Temple's inequality for a quadratic-plus-quartic potential on the line

(a) A particle on the line has H = −d²/dx² + V with V = x⁴/20 + x²/4 (ħ²/2m = 1). E₀ is its lowest energy. Enclose E₀ from the mean and variance of H in simple states, with a proved bound on the next level.
(b) As in (a), with V = x⁴/20 + x²/2.
(c) As in (a), with V = x⁴/20 + 9x².

Bounds are rounded outwards (lower ones down, upper ones up), and energy variances are rounded up. Gaps and percentages come from the rounded numbers as printed.

(a) The ground state has no node, so work among even states. By symmetry all formulas are written for x > 0.

Let E₁ be the next level in this sector. The harmonic potential V₀ = 4x²/9 has levels eₙ = (2/3)(4n + 1). Since
  V − V₀ + 1/5 = x⁴/20 − 7x²/36 + 1/5 = (1/20)(x² − 2)² + x²/180 ≥ 0
min–max gives E₁ ≥ 10/3 − 1/5 = 47/15.

If E₁ ≥ ρ, then (H − E₀)(H − ρ) ≥ 0, so a state of mean energy η < ρ and variance σ² gives Temple's bounds η − σ²/(ρ − η) ≤ E₀ ≤ η. Take ρ = 47/15.

For ψ = φ = e^(−x²/3), (H − 2/3)ψ = (x⁴/20 − 7x²/36)φ. Averaging over the normalized φ², ⟨xⁿ⁺²⟩/⟨xⁿ⟩ = 3(n + 1)/4, so ⟨x²⟩ = 3/4, ⟨x⁴⟩ = 27/16, ⟨x⁶⟩ = 405/64 and ⟨x⁸⟩ = 8505/256. Then
  (ψ, (H − 2/3)ψ) = ⟨x⁴/20 − 7x²/36⟩ = 27/320 − 7/48 = −59/960
  ‖(H − 2/3)ψ‖² = ⟨x⁸/400 − 7x⁶/360 + 49x⁴/1296⟩ = 1701/20480 − 63/512 + 49/768 = 1463/61440
so η = 2/3 − 59/960 = 581/960 and σ² = 1463/61440 − (59/960)² = 577/28800. Thus E₀ ≥ 581/960 − (577/28800)/(47/15 − 581/960) > 0.5972.

So 0.5972 ≤ E₀ ≤ 0.6053, a gap of 1.3% of the zero-point energy. Numerically (uncertified) E₀ ≈ 0.60241. On the same scale the lower bound misses it by 0.86%, and the upper by 0.48%. With the numerical E₁ ≈ 3.536 for ρ, this state would give about 0.59837 (uncertified).

(b) The harmonic potential V₀ = 16x²/25 has levels eₙ = (4/5)(4n + 1). Since
  V − V₀ + 1/8 = x⁴/20 − 7x²/50 + 1/8 = (1/20)(x² − 7/5)² + 27/1000 ≥ 0
min–max gives E₁ ≥ 4 − 1/8 = 31/8.

Take ρ = 31/8.

For ψ = φ = e^(−5x²/12), (H − 5/6)ψ = (x⁴/20 − 7x²/36)φ. Averaging over the normalized φ², ⟨xⁿ⁺²⟩/⟨xⁿ⟩ = 3(n + 1)/5, so ⟨x²⟩ = 3/5, ⟨x⁴⟩ = 27/25, ⟨x⁶⟩ = 81/25 and ⟨x⁸⟩ = 1701/125. Then
  (ψ, (H − 5/6)ψ) = ⟨x⁴/20 − 7x²/36⟩ = 27/500 − 7/60 = −47/750
  ‖(H − 5/6)ψ‖² = ⟨x⁸/400 − 7x⁶/360 + 49x⁴/1296⟩ = 1701/50000 − 63/1000 + 49/1200 = 889/75000
so η = 5/6 − 47/750 = 289/375 and σ² = 889/75000 − (47/750)² < 0.00793. Thus E₀ ≥ 289/375 − 0.00793/(31/8 − 289/375) > 0.76811.

So 0.76811 ≤ E₀ ≤ 0.77067, a gap of 0.33% of the zero-point energy. Numerically (uncertified) E₀ ≈ 0.769573. On the same scale the lower bound misses it by 0.19%, and the upper by 0.14%. With the numerical E₁ ≈ 4.231 for ρ, this state would give about 0.768375 (uncertified).

(c) The harmonic potential V₀ = 9x² has levels eₙ = 3(4n + 1). Since
  V − V₀ = x⁴/20 ≥ 0
min–max gives E₁ ≥ 15.

Take ρ = 15.

For ψ = φ = e^(−3x²/2), (H − 3)ψ = (x⁴/20)φ. Averaging over the normalized φ², ⟨xⁿ⁺²⟩/⟨xⁿ⟩ = (n + 1)/6, so ⟨x⁴⟩ = 1/12 and ⟨x⁸⟩ = 35/432. Then
  (ψ, (H − 3)ψ) = ⟨x⁴/20⟩ = 1/240
  ‖(H − 3)ψ‖² = ⟨x⁸/400⟩ = 7/34560
so η = 3 + 1/240 = 721/240 and σ² = 7/34560 − (1/240)² = 1/5400. Thus E₀ ≥ 721/240 − (1/5400)/(15 − 721/240) > 3.0041512.

So 3.0041512 ≤ E₀ ≤ 3.0041667, a gap of 0.00052% of the zero-point energy. Numerically (uncertified) E₀ ≈ 3.00415326. On the same scale the lower bound misses it by under 0.0001%, and the upper by 0.00045%. With the numerical E₁ ≈ 15.05 for ρ, this state would give about 3.00415129 (uncertified).